Bounds on the lowest ²E′ and ⁴A₂′ levels of three electrons on four charges 3/4 (centred triangle, R = 2.5 bohr)

Three electrons move in the continuum around fixed point charges: X(2), X(3) and X(4) form an equilateral triangle, at a distance R from X(1) at its centre, where R = 2.5. In atomic units Ĥ = h₁ + h₂ + h₃ + 1/r₁₂ + 1/r₁₃ + 1/r₂₃, with h = −∇²/2 − (3/4)/r_X(1) − (3/4)/r_X(2) − (3/4)/r_X(3) − (3/4)/r_X(4). Energies omit the Coulomb energy among the centres, 3·(9/16)/2.5 + 3·(9/16)/4.33 ≈ 1.065. The point group is D3h, with X(1) at (0, 0, 0), X(2) at (2.50, 0, 0), X(3) at (−1.25, 2.17, 0) and X(4) at (−1.25, −2.17, 0). In each of the sectors ²E′ (transforming like x) and ⁴A₂′ (transforming like y(3x² − y²)), the levels are E₀ ≤ E₁ ≤ …, with each multiplet counted once. Enclose E₀.

Bounds are rounded outwards (lower ones and ρ down, upper ones up). Percentage gaps come from the printed numbers.

The states of h below −0.202 are counted by the eigenvalues above 1 of its Birman–Schwinger kernel. Expanding that in 1540 Sturmians, with a bound on the rest, shows that eigenvalue number 31 is at most 0.969, so there are only 30: 7×a₁′ + 6×e′ + 4×a₂″ + 3×e″ + a₂′. Gaussian orbitals |i⟩ approximate those, and 2×a₁′ + 2×e′ + e″ more allow for correlation. Bounds on their residuals prove h ≥ Σ eᵢ|i⟩⟨i| − 0.202(1 − P), where P projects on all 38. These are the main ones used below, with their radius about the centre of charge, their mean inverse distance from each kind of centre (which shows where they sit) and their e:

orbital | √⟨r²⟩ | ⟨1/r_X(1)⟩ | ⟨1/r_X(2)⟩ | e
1a₁′ | 1.93 | 0.82 | 0.42 | −1.1746
1e′ | 2.88 | 0.41 | 0.46 | −0.8567
1a₂″ | 3.21 | 0.40 | 0.30 | −0.6377
2a₁′ | 3.50 | 0.55 | 0.37 | −0.6358
2e′ | 4.0 | 0.31 | 0.30 | −0.5053
1e″ | 4.5 | 0.26 | 0.25 | −0.4298
3e′ | 5.8 | 0.23 | 0.22 | −0.3934

Without repulsion a configuration has its bare energy, the sum of its e. Bazley's projection restores part of the repulsion: by Cauchy–Schwarz, 1/r₁₂ is at least the operator that is (Q r₁₂ Q)⁻¹ on a set Q of orbital pairs and 0 elsewhere. One use of it is to split Ĥ into pairs, as half the sum of hᵢ + hⱼ + 2/rᵢⱼ. Each term is then above −1.479 (³E′) as a triplet and −1.585 (¹A₁′) as a singlet. That gives (3/4)(−1.479 − 1.585) ≥ −2.298 for doublets, which have on average 3/2 pairs of each kind, and (3/2)(−1.479) ≥ −2.219 for quartets, whose three pairs are all triplets. With the three projected repulsions kept together, a state with an electron outside P is only known to lie above the other two electrons' bound plus that electron's −0.202. That is a ceiling on the bounds, at −1.917 − 0.202 = −2.119 for doublets and −1.740 − 0.202 = −1.942 for quartets. With all pairs in Q, the sectors with the lowest bounds are:

sector | lowest configuration | bare | configurations | E₀ ≥
²E′ | (1a₁′)² 1e′ | −1.1746 − 1.1746 − 0.8567 = −3.2059 | 3200 | −2.192
²A₂″ | (1a₁′)² 1a₂″ | −1.1746 − 1.1746 − 0.6377 = −2.9869 | 1584 | ceiling
²A₁′ | (1a₁′)² 2a₁′ | −1.1746 − 1.1746 − 0.6358 = −2.9850 | 1745 | ceiling
²A₂′ | 1a₁′ (1e′)² | −1.1746 − 0.8567 − 0.8567 = −2.8880 | 1449 | ceiling
²E″ | (1a₁′)² 1e″ | −1.1746 − 1.1746 − 0.4298 = −2.7790 | 2896 | ceiling
⁴A₂′ | 1a₁′ (1e′)² | −1.1746 − 0.8567 − 0.8567 = −2.8880 | 722 | −2.081
⁴E″ | 1a₁′ 1e′ 1a₂″ | −1.1746 − 0.8567 − 0.6377 = −2.6690 | 1372 | ceiling
⁴E′ | 1a₁′ 1e′ 2a₁′ | −1.1746 − 0.8567 − 0.6358 = −2.6671 | 1436 | ceiling
⁴A₁′ | 1a₁′ 1e′ 2e′ | −1.1746 − 0.8567 − 0.5053 = −2.5366 | 722 | ceiling
⁴A₂″ | 1a₁′ 1e′ 1e″ | −1.1746 − 0.8567 − 0.4298 = −2.4611 | 720 | ceiling

The next bare energies in ²E′ are 1a₁′ (1e′)² at −2.8880, (1a₁′)² 2e′ at −2.8545 and (1a₁′)² 3e′ at −2.7426. The next bare energies in ⁴A₂′ are 1a₁′ 1e′ 2e′ at −2.5366, 1a₁′ 1e′ 3e′ at −2.4247 and (1e′)² 2a₁′ at −2.3492. With Q limited to pairs of the lowest orbitals (52 s in all), the ceiling and the first two levels' bounds are:

orbitals | ²E′ ceiling | E₀ ≥ | E₁ ≥ | ⁴A₂′ ceiling | E₀ ≥ | E₁ ≥
3 | −2.140 | −2.444 | −2.392 | −2.015 | −2.262 | −2.186
4 | −2.139 | −2.442 | −2.392 | −2.013 | −2.262 | −2.186
5 | −2.130 | −2.434 | −2.322 | −1.952 | −2.256 | −2.186
8 | −2.129 | −2.321 | −2.209 | −1.950 | −2.142 | −2.093
13 | −2.128 | −2.207 | −2.206 | −1.947 | −2.092 | −2.027
18 | −2.126 | −2.204 | −2.192 | −1.947 | −2.090 | −2.013
30 | −2.125 | −2.202 | ceiling | −1.946 | −2.088 | ceiling
33 | −2.123 | −2.198 | ceiling | −1.945 | −2.086 | ceiling
38 | −2.119 | −2.192 | ceiling | −1.942 | −2.081 | ceiling

For a normalized ψ of K symmetrized correlated Gaussians, λ = ⟨Ĥ⟩ is an upper bound and r = (Ĥ − λ)ψ is the residual. If λ < ρ ≤ E₁, then (Ĥ − E₀)(Ĥ − ρ) ≥ 0, which gives Temple's E₀ ≥ λ − ‖r‖²/(ρ − λ). Even with half its kinetic energy, h is certified to stay above −1.52. So with T the electrons' kinetic energy and any s > 0, Ĥ + c ≥ (T + s)/2 for c = 4.56 + s/2. Dividing the product by Ĥ + c discounts the residual's short wavelengths, and gives the weighted bound E₀ ≥ λ − μ(ρ + c)/(ρ − λ) for a certified μ ≥ 2⟨r|(T + s)⁻¹|r⟩. Both norms are rounded up far enough to cover the rounding of λ.

²E′ has ρ = −2.119, s = 1 and c = 5.06:

K | λ | ‖r‖² | μ | Temple's bound | weighted bound | seconds
1 | −2.046 | 0.431 | 0.164 | no bound | no bound | 0.3
2 | −2.099 | 0.410 | 0.113 | no bound | no bound | 0.5
4 | −2.127 | 0.351 | 0.0669 | −46.1 | −26.722 | 1.2
8 | −2.158 | 0.243 | 0.0289 | −8.39 | −4.338 | 2.8
16 | −2.169 | 0.183 | 0.0151 | −5.83 | −3.058 | 5.4
32 | −2.175 | 0.115 | 0.00499 | −4.23 | −2.438 | 20
64 | −2.1771 | 0.0687 | 0.00162 | −3.36 | −2.2592 | 72

In the last row ρ − λ = 0.0581, so the weighted bound subtracts 0.00162·2.941/0.0581 ≤ 0.0821.

⁴A₂′ has ρ = −1.942, s = 1 and c = 5.06:

K | λ | ‖r‖² | μ | Temple's bound | weighted bound | seconds
1 | −1.989 | 0.420 | 0.119 | −10.93 | −9.884 | 0.2
2 | −2.038 | 0.340 | 0.0530 | −5.58 | −3.760 | 0.3
4 | −2.061 | 0.244 | 0.0229 | −4.12 | −2.662 | 0.6
8 | −2.069 | 0.173 | 0.00945 | −3.44 | −2.302 | 1.7
16 | −2.0730 | 0.109 | 0.00312 | −2.906 | −2.1473 | 4.7
32 | −2.0743 | 0.0586 | 0.000831 | −2.518 | −2.0939 | 19
64 | −2.07466 | 0.0306 | 0.000188 | −2.306 | −2.07908 | 87

In the last row ρ − λ = 0.13266, so the weighted bound subtracts 0.000188·3.118/0.13266 ≤ 0.00442.

Here are the lower bounds together. In brackets is each one's gap to the best upper bound, relative to the ionization energy (the ion's ground energy, from a separate trial function, less this level's upper bound: −1.907 + 2.177 = 0.270 for ²E′) and the mean electron repulsion (0.738 for ⁴A₂′).

method | ²E′ | ⁴A₂′
bare | −3.2059 (381%) | −2.8880 (110%)
pairs | −2.298 (45%) | −2.219 (20%)
Bazley, 38 orbitals | −2.192 (5.5%) | −2.081 (0.86%)
Temple | −3.36 (438%) | −2.306 (31%)
weighted | −2.2592 (30%) | −2.07908 (0.60%)
E₀ ∈ | [−2.192, −2.1771] | [−2.07908, −2.07466]

⁴A₂′ − ²E′ is in [0.09802, 0.11734], and the first row whose bound on ⁴A₂′ proves that order is "Bazley, 38 orbitals". Adding at most 1.065 for the centres puts ²E′ below −1.112, at least 0.268 below separated centres with one 1s electron on a charge 3/4, one 1s electron on another charge 3/4 and one 1s electron on another charge 3/4 (−9/32 − 9/32 − 9/32 = −0.84375), which is not the only way to break up. Adding at most 1.065 for the centres puts ⁴A₂′ below −1.009, at least 0.165 below separated centres with one 1s electron on a charge 3/4, one 1s electron on another charge 3/4 and one 1s electron on another charge 3/4. The lowest doublet is ²E′, as the same methods give at least −2.119 in every other sector. The lowest quartet is ⁴A₂′, as the same methods give at least −1.942 in every other sector. The last trial functions have these means, which are not bounds (Σ runs over the electrons or their pairs, and equivalent centres are averaged):

state | kinetic energy | r₁₂ | Σ1/rᵢⱼ | Σ1/r_X(1) | Σ1/r_X(2)
²E′ | 0.953 | 4.19 | 0.854 | 1.557 | 1.252
⁴A₂′ | 1.130 | 4.57 | 0.738 | 1.374 | 1.295